Casimir bounds for Mn₁₂Ni₄ as a 4×4 grid

Sites 1…5, 8, 9, 12…16 are Mn²⁺ (s = 5/2); sites 6, 7, 10, 11 are Ni²⁺ (s = 1). H = Σ J Sᵢ·Sⱼ over 24 bonds (model values, cm⁻¹):
J = 20 on 6–7, 6–10, 7–11, 10–11
J = 8 on 2–6, 3–7, 5–6, 7–8, 9–10, 10–14, 11–12, 11–15
J = 4 on 1–2, 1–5, 3–4, 4–8, 9–13, 12–16, 13–14, 15–16
J = 3 on 2–3, 5–9, 8–12, 14–15
Bound E₀, the lowest of its 1.8×10¹¹ energies, by splitting H into solvable pieces.

Bounds, including those in the coupled state's steps, are rounded outwards (lower ones down, upper ones up). Gaps, the slack and its shares come from the printed numbers.

If H is a sum of pieces, E₀ is at least the sum of their lowest eigenvalues. S(A) sums the spins on the sites A, so S(A)² = Σ s(s+1) + 2Σ Sᵢ·Sⱼ. Two such spins of sizes a and b, coupled to c (written a ⊗ b → c), have S(A)·S(B) = [c(c+1) − a(a+1) − b(b+1)]/2. Images are under the 8 symmetries generated by (1 4)(2 3)(5 8)(6 7)(9 12)(10 11)(13 16)(14 15) and (2 5)(3 9)(4 13)(7 10)(8 14)(12 15).

Minimizing each bond, E₀ ≥ −8×4×(5/2)×(5/2 + 1) − 4×3×(5/2)×(5/2 + 1) − 8×8×1×(5/2 + 1) − 4×20×1×(1 + 1) = −769. That would need S₂·S(1,3,6) = −2×8.75 − 3.5 = −21, below its minimum −17.5.

A star is a site with some of its neighbours. A linear program shares the couplings among stars:
  8 S₆·S(2,5,7,10) ≥ −8×1×(7 + 1) = −64; likewise S₇·S(3,6,8,11), S₁₀·S(6,9,11,14) and S₁₁·S(7,10,12,15)
  2.5 S₁·S(2,5) ≥ −2.5×(5/2)×(5 + 1) = −37.5; likewise S₄·S(3,8), S₁₃·S(9,14) and S₁₆·S(12,15)
  1.5 S₂·S(1,3) ≥ −1.5×(5/2)×(5 + 1) = −22.5 [8 images]
  2 S₆·S(7,10) ≥ −2×1×(2 + 1) = −6; likewise S₇·S(6,11), S₁₀·S(6,11) and S₁₁·S(7,10)
Pairs in several pieces get their full J: 2.5 + 1.5 = 4 on 1–2; 2×1.5 = 3 on 2–3; 2×8 + 2×2 = 20 on 6–7 (and pairs equivalent by symmetry). So E₀ ≥ −4×64 − 4×37.5 − 8×22.5 − 4×6 = −610. Bicliques such as S(1,6)·S(2,5) gain nothing.

Any state's mean energy bounds E₀ from above. A collinear state with 2, 4, 5, 7, 10, 12, 13, 15 down satisfies every bond and gives −8×25 − 12×20 − 4×18.75 = −515. In a coupled state Sᵢ acts as gᵢS(A) (projection theorem), with g = 1 at first. Joining A to B adds the energy K times the product S(A)·S(B), where K = Σ J gᵢgⱼ over the bonds between them:
  Align S(3,8) to 5: g = 1/2.
  Align S(4,5,12,13,15) to 25/2: g = 1/5.
  Align S(6,9,11,14) to 7: g = 1/7 for s = 1 and 5/14 for s = 5/2.
  S(6,9,11,14) with S₁₀, 7 ⊗ 1 → 6: product (42 − 56 − 2)/2 = −8, K = 2×20×(1/7) + 2×8×(5/14) = 80/7, energy −640/7; g scales by (56 − 8)/42 = 8/7 and −1/7.
  S(4,5,12,13,15) with S₁₆, 25/2 ⊗ 5/2 → 10: product (110 − 168.75 − 8.75)/2 = −33.75, K = 2×4×(1/5) = 1.6, energy −54; g scales by (168.75 − 33.75)/110 = 27/22 and −5/22.
  S(3,8) with S(6,9,10,11,14), 5 ⊗ 6 → 11: product (132 − 30 − 42)/2 = 30, K = 0, energy 0; g scales by (30 + 30)/132 = 5/11 and 6/11.
  S₂ with S(4,5,12,13,15,16), 5/2 ⊗ 10 → 25/2: product (168.75 − 8.75 − 110)/2 = 25, K = 0, energy 0; g scales by (8.75 + 25)/168.75 = 1/5 and 4/5.
  S₁ with S(2,4,5,12,13,15,16), 5/2 ⊗ 25/2 → 10: product (110 − 8.75 − 168.75)/2 = −33.75, K = 4×(1/5) + 4×(54/275) = 436/275, energy −2943/55; g scales by (8.75 − 33.75)/110 = −5/22 and 27/22.
  S(3,6,8,9,10,11,14) with S₇, 11 ⊗ 1 → 10: product (110 − 132 − 2)/2 = −12, K = 2×8×(5/22) + 2×20×(48/539) = 3880/539, energy < −86.382; g scales by (132 − 12)/110 = 12/11 and −1/11.
  S(1,2,4,5,12,13,15,16) with S(3,6…11,14), 10 ⊗ 10 → 0: product (0 − 110 − 110)/2 = −110, K > 2.411909, energy < −265.309.
So E₀ ≤ −640/7 − 54 − 2943/55 − 86.382 − 265.309 < −550.62, with S = 0.

method | certified E₀ | relative gap to −579.78
24 bonds | ≥ −769.00 | 33%
+ 80 stars | ≥ −610.00 | 5.2%
+ 9 bicliques | ≥ −610.00 | 5.2%
+ mixtures of S(A)², S(B)², S(A)·S(B) on pairs, ≤ 6 connected sites, stars or bicliques (0.3 s) | ≥ −610.00 | 5.2%
SDP, ⟨O†O⟩ ≥ 0 for O linear in the spins (21 moments, <0.1 s) | ≥ −812.74 | 40%
SDP, O quadratic (997 moments, 3 s) | ≥ −581.25 | 0.25%
collinear | ≤ −515.00 | 11%
coupled | ≤ −550.62 | 5.0%
matrix-product state (80 multiplets kept, S = 0, 5 s) | ≤ −579.78 | 0

Uncertified ⟨Sᵢ·Sⱼ⟩, averaged over images, in the matrix-product state (coupled state in brackets): −7.28 (−6.61) on 1–2, −6.75 (−6.54) on 2–3, −2.70 (−2.69) on 2–6, −1.16 (−1.11) on 6–7. The last split's slack, −579.78 + 610 = 30.22, divides among its pieces by how far their means in that state (from unrounded correlations) exceed their minima:
piece | mean | minimum | share with images
1.5 S₂·S(1,3) | −21.05 | −22.5 | 38%
8 S₆·S(2,5,7,10) | −61.8 | −64 | 29%
2 S₆·S(7,10) | −4.64 | −6 | 18%
2.5 S₁·S(2,5) | −36.4 | −37.5 | 15%